Three proposed lower bounds for Be₂⁷⁺ at R = 0.82

In atomic units and in the continuum, h = −∇²/2 − 4/r₁ − 4/r₂, with the centres fixed 0.82 apart. E is its lowest level.
Test these claims.
(a) The first atom has at least −8, and by Newton's theorem its cloud feels at most 4/0.82 from the other centre, so E ≥ −8 − 4/0.82.
(b) The 1s orbital of the first centre is that atom's exact ground state, so perturbing it to first order gives E ≥ −8 − 4·(1 − 4.28·e^(−6.56))/0.82.
(c) By Teller's theorem the total energy, with the repulsion 16/0.82, is at least that of the separated parts, so E ≥ −8 − 16/0.82.

Final and intermediate bounds are rounded outwards (lower ones down, upper ones up) unless marked otherwise, with their coefficients and those of P rounded in the safe direction. The gap comes from the printed bounds.

1. A bound that holds. Put ξ = (r₁ + r₂)/0.82, η = (r₂ − r₁)/0.82, x = η² and ψ = (ξ + c)^σ·e^(−pξ)P(x), with σ = 6.56/(2p) − 1. Then hψ/ψ + 2p²/0.82² = (GP/P − f)/(2r₁r₂), where y = 1/(ξ + c),
f = σ[2pc + σ + 1 − 2(p(c² − 1) + cσ)y + (σ − 1)(c² − 1)y²] and GP = (1 − x)(p²P − 2P′ − 4xP″) + 4xP′.
By Barta's inequality, P > 0 and GP ≥ P·max f prove that h is at least −2p²/R², with R the distance between the centres. P comes from the power series, and a polynomial is nonnegative on [0, 1] if its coefficients' running sums are.
At p = 2.19, σ = 6.56/4.38 − 1 ≈ 0.49772, and c = 0.9 gives f ≤ 2.708 − 0.031y + 0.048y² ≤ 2.708 for 0 < y ≤ 1/1.9.
P = 1 + 1.04x + 0.3x² has GP − 2.708P = 0.0081 + 0.015524x + 1.638486x² − 1.43883x³, with running sums 0.0081, 0.023624, 1.66211, 0.22328.
So E ≥ −2·2.19²/0.82² ≥ −14.266.

2. A trial state. Take e^(−1.95ξ)Y with Y = 1 + 1.2η². The volume element is (ξ² − η²)dξ dη. So for charges Z₁ and Z₂ and a decay rate w in ξ, ⟨h⟩ = 2⟨w²(ξ² − 1) + (1 − η²)Y′²/Y² − R(Z₁ + Z₂)ξ − R(Z₁ − Z₂)η⟩/(R²⟨ξ² − η²⟩), with separate averages over ξ and η. The weight e^(−3.9ξ) on ξ > 1 gives ⟨ξ⟩ = 49/39 and ⟨ξ²⟩ = 2501/1521. Also
Y² = 1 + 2.4η² + 1.44η⁴ and (1 − η²)Y′² = 5.76η² − 5.76η⁴.
The weight Y² has mean 2.088 on |η| < 1, and gives ⟨η²⟩ = 2675/5481 and ⟨(1 − η²)Y′²/Y²⟩ = 32/87. So
⟨h⟩ ≈ 2(1.95²·0.64431 + 0.367816 − 6.56·1.25641)/(0.82²(1.64431 − 0.488050)), and ⟨h⟩ ≤ −13.953.

3. The claims.
(a) comes to −12.879 (rounded down), and is false: the trial state lies at least 1.074 below it. Newton's theorem needs a spherical cloud, and the electron can move towards the other centre.
(b) comes to −12.849 (rounded down), and is false: the trial state lies at least 1.104 below it. E is concave in the second charge, so its tangent is an upper bound.
(c) comes to −27.512 (rounded up). That's true, as E ≥ −14.266, but the argument fails. Teller's theorem is about the Thomas–Fermi functional, not the Schrödinger equation.

Result: −14.266 ≤ E ≤ −13.953. The gap is 2.2% of the trial state's total binding, 13.953.